Two-electron density-matrix bounds for carbon suboxide (C₃O₂), (12e, 10o)

The model geometry is linear, with these bond lengths in Å: C1–O1, C3–O2 1.16; C1–C2, C2–C3 1.27. H is the Coulomb Hamiltonian of 12 electrons in the 10 natural orbitals of a ¹Ag CASSCF/cc-pVDZ solution, with 11 inner orbitals (6 ag, 5 b₁u) kept full. This finite model is defined by its integrals in double precision, and its lower bounds say nothing about the continuum.

Orbitals (D2h labels; main atomic weights):
1 (b₂u), 2 (b₃u): π(C–O, C–C); C1/C3 2p 49%, C2 2p 36%
3 (b₂g), 4 (b₃g): π(C–O); O 2p 67%, C1/C3 2p 32%
5 (b₂u), 6 (b₃u): nonbonding π; O 2p 71%, C2 2p 28%
7 (b₂g), 8 (b₃g): π*(C–O); C1/C3 2p 66%, O 2p 31%
9 (b₂u), 10 (b₃u): π*(C–O, C–C); C1/C3 2p 47%, C2 2p 31%, non-valence 10%

The determinant Φ with occupations |2222220000⟩ lies at −263.2932 hartree. E is H's lowest singlet eigenvalue, in millihartree (mEh) from there, and −E will be called the correlation energy. How closely does each positivity condition bound E, and what does it forbid?

Energy bounds are rounded outwards (lower ones down, upper ones up). The gaps and percentages that follow come from the printed numbers, and are rounded down where marked ≥.

⟨H⟩ is linear in the one- and two-electron density matrices (the moments), so its minimum under conditions that every state obeys is a lower bound, here certified in interval arithmetic. The minimizing moments are called the optimum. With annihilators a, occupations n = a†a and their total N, ⟨B†B⟩ ≥ 0 for any linear combination B of monomials aa (D), a†a† (Q) or a†a (G). For aaa (T1) or a†aa (T2), the three-electron terms cancel in ⟨B†B + BB†⟩ ≥ 0. The moments are spin-invariant, and obey the sum rules ⟨X(N − 12)⟩ = ⟨XS_z⟩ = 0 for X = 1 or a†a. So the 12 electrons form 21 singlet and 45 triplet pairs, and the 8 holes 10 and 18. The 719 distinct moments fill blocks of these sizes.
operators | Ag | B₁g | B₂g | B₃g | Au | B₁u | B₂u | B₃u
D, Q, spin 0 | 18 | 13 | 0 | 0 | 12 | 12 | 0 | 0
D, Q, spin 1 | 8 | 13 | 0 | 0 | 12 | 12 | 0 | 0
G, spin 0 | 26 | 26 | 0 | 0 | 24 | 24 | 0 | 0
G, spin 1 | 26 | 26 | 0 | 0 | 24 | 24 | 0 | 0
T1, spin 1/2 | 0 | 0 | 82 | 82 | 0 | 0 | 83 | 83
T1, spin 3/2 | 0 | 0 | 32 | 32 | 0 | 0 | 28 | 28
T2, spin 1/2 | 0 | 0 | 248 | 248 | 0 | 0 | 252 | 252
T2, spin 3/2 | 0 | 0 | 114 | 114 | 0 | 0 | 111 | 111

H couples Φ by V = 164 mEh to a function with occupations |2222111100⟩ that lies Δ = 960 above it, so those two alone reach about Δ/2 − √(V² + Δ²/4) = −27. Full CI (3,540 ¹Ag functions) gives a state Ψ with the leading weights |2222220000⟩ 0.883, |2222111100⟩ 0.021, |2222202000⟩ 0.0080, |2222020200⟩ 0.0080, |2211221100⟩ 0.0068, |2221120110⟩ 0.0056 and occupations 1.979, 1.979, 1.961, 1.961, 1.936, 1.936, 0.089, 0.089, 0.034, 0.034. Ψ proves E ≤ −165.040 and is numerically exact, so a lower bound's gap to that is its own slack. Among cheaper upper bounds, CISD (91 functions) gives −143, CISDT (461 functions) gives −156.1 and CISDTQ (1,415 functions) gives −164.09.

In the ladder, Pauli caps each spin orbital at one electron. An eigenvalue is the least value of a condition's mean square over B with coefficients of norm 1, and the last column has those below −10⁻⁵ of the next two conditions, at each optimum.
conditions | E ≥ | gap | gap over −E | seconds | eigenvalues
D | −13817 | 13651.96 | 8272% | 0.3 | Q −2.0, G −15
D+Pauli | −10897 | 10731.96 | 6503% | 0.3 | Q −1.0, G −8.1
DQ | −2116 | 1950.96 | 1182% | 0.3 | G −3.0, T1 −0.50
DG | −215.6 | 50.56 | 31% | 0.4 | Q −0.034, T1 −0.030
DQG | −192.3 | 27.26 | 17% | 0.4 | T1 −0.0099, T2 −0.018
DQG+T1 | −182.84 | 17.80 | 11% | 1.3 | T2 −0.0078
DQG+T2 | −167.003 | 1.963 | 1.2% | 10 | –
DQG+T1+T2 | −167.003 | 1.963 | 1.2% | 11 | –

D alone lets orbital 3 [π(C–O)] hold 2.48 electrons, and Pauli closes 21% of the D gap.

The D+Pauli optimum violates Q, for example on orbital 3 [π(C–O)]. For B = a†₃↑a†₃↓, B†B = (1−n₃↑)(1−n₃↓) = 1 − n₃↑ − n₃↓ + n₃↑n₃↓ has the mean 0.006 in Ψ, but −0.821 in that optimum. In all, Q closes 82% of the D+Pauli gap. Imposing this inequality alone gains next to nothing.

The DQ optimum violates G, for example on orbitals 7, 8 [π*(C–O)] and 9, 10 [π*(C–O, C–C)]. Take B₁ = a†₁₀↓a₇↓ and B₂ = a†₉↑a₈↑.
rounded mean of | Ψ | DQ
B₁†B₁ = n₇↓(1−n₁₀↓) = n₇↓ − n₇↓n₁₀↓ | 0.044 | 0.022
B₂†B₂ = n₈↑(1−n₉↑) = n₈↑ − n₈↑n₉↑ | 0.044 | 0.022
B₁†B₂ = a†₇↓a₁₀↓a†₉↑a₈↑ = −a†₇↓a†₉↑a₁₀↓a₈↑ | −0.003 | 0.968
In the last column the cross term's size exceeds the Cauchy–Schwarz limit √(0.022×0.022) = 0.022. For B = B₁ − B₂, ⟨B†B⟩ = 0.022 + 0.022 − 2×0.968 = −1.892, against 0.094 in Ψ. In all, G closes 99% of the DQ gap. Imposing this 2×2 block alone gains next to nothing. All of G on these 4 orbitals gains next to nothing.

The DG optimum violates Q, for example on orbitals 5, 6 [nonbonding π]. For B = a†₅↑a†₆↑, B†B = (1−n₅↑)(1−n₆↑) = 1 − n₅↑ − n₆↑ + n₅↑n₆↑ has the mean 0.007 in Ψ, but −0.008 in that optimum. In all, Q closes 46% of the DG gap. Imposing this inequality alone gains next to nothing. All of Q on these 2 orbitals gains next to nothing.

The DQG optimum violates T1, for example on orbitals 2 [π(C–O, C–C)], 6 [nonbonding π], 7 [π*(C–O)] and 10 [π*(C–O, C–C)]. Take B₁ = a₁₀↑a₇↑a₂↑ and B₂ = a₁₀↑a₇↑a₆↑ (braces are anticommutators).
rounded mean of | Ψ | DQG
{B₁†, B₁} = n₂↑n₇↑n₁₀↑ + (1−n₂↑)(1−n₇↑)(1−n₁₀↑) = 1 − n₂↑ − n₇↑ − n₁₀↑ + n₂↑n₇↑ + n₂↑n₁₀↑ + n₇↑n₁₀↑ | 0.001 | 0.002
{B₂†, B₂} = n₆↑n₇↑n₁₀↑ + (1−n₆↑)(1−n₇↑)(1−n₁₀↑) | 0.000 | 0.001
{B₁†, B₂} = [n₇↑n₁₀↑ − (1−n₇↑)(1−n₁₀↑)]a†₂↑a₆↑ = −(1 − n₇↑ − n₁₀↑)a†₂↑a₆↑ | 0.000 | −0.005
In the last column the cross term's size exceeds the Cauchy–Schwarz limit √(0.002×0.001) = 0.001. For B = B₁ + B₂, ⟨B†B + BB†⟩ = 0.002 + 0.001 − 2×0.005 = −0.007, against 0.001 in Ψ. In all, T1 closes 35% of the DQG gap. Imposing this 2×2 block alone gives E ≥ −192.1, or 2.1% of the gain from T1. All of T1 on these 4 orbitals gives E ≥ −192.1, or 2.1% of that gain.

The DQG optimum violates T2, for example on orbitals 6 [nonbonding π], 7 [π*(C–O)] and 10 [π*(C–O, C–C)]. Take B₁ = a†₆↓a₁₀↑a₇↑, B₂ = a†₇↓a₁₀↑a₆↑ and B₃ = a†₁₀↓a₁₀↑a₇↑.
rounded mean of | Ψ | DQG
{B₁†, B₁} = (1−n₆↓)n₇↑n₁₀↑ + n₆↓(1−n₇↑)(1−n₁₀↑) = n₆↓ − n₆↓n₇↑ − n₆↓n₁₀↑ + n₇↑n₁₀↑ | 0.9227 | 0.9210
{B₂†, B₂} = n₆↑(1−n₇↓)n₁₀↑ + (1−n₆↑)n₇↓(1−n₁₀↑) | 0.0151 | 0.0110
{B₃†, B₃} = n₇↑n₁₀↑(1−n₁₀↓) + (1−n₇↑)(1−n₁₀↑)n₁₀↓ | 0.0084 | 0.0061
{B₁†, B₂} = −[n₁₀↑ + (1−n₁₀↑)]a†₇↑a†₇↓a₆↓a₆↑ = −a†₇↑a†₇↓a₆↓a₆↑ | 0.0880 | 0.1006
{B₁†, B₃} = −[n₇↑n₁₀↑ − (1−n₇↑)(1−n₁₀↑)]a†₁₀↓a₆↓ = (1 − n₇↑ − n₁₀↑)a†₁₀↓a₆↓ | −0.0003 | 0.0046
{B₂†, B₃} = −[n₁₀↑ + (1−n₁₀↑)]a†₆↑a†₁₀↓a₇↓a₇↑ = −a†₆↑a†₁₀↓a₇↓a₇↑ | −0.0013 | −0.0040
For B = B₁ − 7B₂ − 4B₃, the last column gives ⟨B†B + BB†⟩ = 0.9210 + 49×0.0110 + 16×0.0061 − 14×0.1006 − 8×0.0046 − 56×0.0040 = −0.1116, against 0.4946 in Ψ. In all, T2 closes 93% of the DQG gap. Imposing this 3×3 block alone gains next to nothing. All of T2 on these 3 orbitals gains next to nothing.

The DQG+T1 optimum violates T2, for example on orbitals 2 [π(C–O, C–C)], 3 [π(C–O)], 6 [nonbonding π], 7 [π*(C–O)] and 10 [π*(C–O, C–C)]. Take B₁ = a†₆↓a₁₀↑a₇↑, B₂ = a†₇↓a₇↑a₃↑, B₃ = a†₇↓a₁₀↑a₆↑ and B₄ = a†₂↓a₆↑a₃↑, with {B₁†, B₄} = 0.
rounded mean of | Ψ | DQG+T1
{B₁†, B₁} = (1−n₆↓)n₇↑n₁₀↑ + n₆↓(1−n₇↑)(1−n₁₀↑) = n₆↓ − n₆↓n₇↑ − n₆↓n₁₀↑ + n₇↑n₁₀↑ | 0.92274 | 0.91901
{B₂†, B₂} = n₃↑n₇↑(1−n₇↓) + (1−n₃↑)(1−n₇↑)n₇↓ | 0.02087 | 0.02350
{B₃†, B₃} = n₆↑(1−n₇↓)n₁₀↑ + (1−n₆↑)n₇↓(1−n₁₀↑) | 0.01514 | 0.01097
{B₄†, B₄} = (1−n₂↓)n₃↑n₆↑ + n₂↓(1−n₃↑)(1−n₆↑) | 0.00838 | 0.00894
{B₁†, B₂} = −[n₇↑ + (1−n₇↑)]a†₇↓a†₁₀↑a₆↓a₃↑ = −a†₇↓a†₁₀↑a₆↓a₃↑ | −0.02964 | −0.03215
{B₁†, B₃} = −[n₁₀↑ + (1−n₁₀↑)]a†₇↑a†₇↓a₆↓a₆↑ = −a†₇↑a†₇↓a₆↓a₆↑ | 0.08798 | 0.09125
{B₂†, B₃} = [(1−n₇↓) + n₇↓]a†₃↑a†₇↑a₁₀↑a₆↑ = a†₃↑a†₇↑a₁₀↑a₆↑ | −0.00745 | −0.00760
{B₂†, B₄} = [n₃↑ + (1−n₃↑)]a†₂↓a†₇↑a₇↓a₆↑ = a†₂↓a†₇↑a₇↓a₆↑ | −0.00123 | −0.00317
{B₃†, B₄} = −[n₆↑ + (1−n₆↑)]a†₂↓a†₁₀↑a₇↓a₃↑ = −a†₂↓a†₁₀↑a₇↓a₃↑ | −0.00251 | −0.00266
For B = B₁ − 3B₂ − 11B₃ − 4B₄, the last column gives ⟨B†B + BB†⟩ = 0.91901 + 9×0.02350 + 121×0.01097 + 16×0.00894 + 6×0.03215 − 22×0.09125 − 66×0.00760 − 24×0.00317 − 88×0.00266 = −0.02544, against 0.57677 in Ψ. In all, T2 closes 89% of the DQG+T1 gap. Imposing this 4×4 block alone gains next to nothing. All of T2 on these 5 orbitals gives E ≥ −182.74, or 0.6% of the gain from T2.

The optima's moments, here and above, are uncertified. In this selection, n with no arrow counts both spins, and S is an orbital's spin.
rounded mean of | Ψ | DQG+T1+T2 | DQG+T1 | DQG | DQ
n₁, n₂ | 1.979 | 1.978 | 1.971 | 1.967 | 1.693
n₃, n₄ | 1.961 | 1.960 | 1.953 | 1.952 | 1.000
n₅, n₆ | 1.936 | 1.933 | 1.924 | 1.923 | 1.244
n₇, n₈ | 0.089 | 0.093 | 0.112 | 0.114 | 1.000
n₉, n₁₀ | 0.034 | 0.036 | 0.040 | 0.043 | 1.063
a†₈↑a†₈↓a₅↓a₅↑ | −0.088 | −0.089 | −0.091 | −0.101 | 0.000
a†₇↑a†₇↓a₃↓a₃↑ | −0.062 | −0.063 | −0.070 | −0.070 | 0.000
a†₈↑a†₈↓a₁↓a₁↑ | −0.045 | −0.046 | −0.058 | −0.056 | 0.000
S₅·S₈ | −0.017 | −0.018 | −0.022 | −0.018 | 0.217
S₃·S₇ | −0.010 | −0.009 | −0.008 | −0.007 | 0.000

So −167.003 ≤ E ≤ −165.040. CISD provably holds at least 143/192.3 ≥ 74.3% of the correlation energy by DQG, and 143/167.003 ≥ 85.6% by DQG+T1+T2.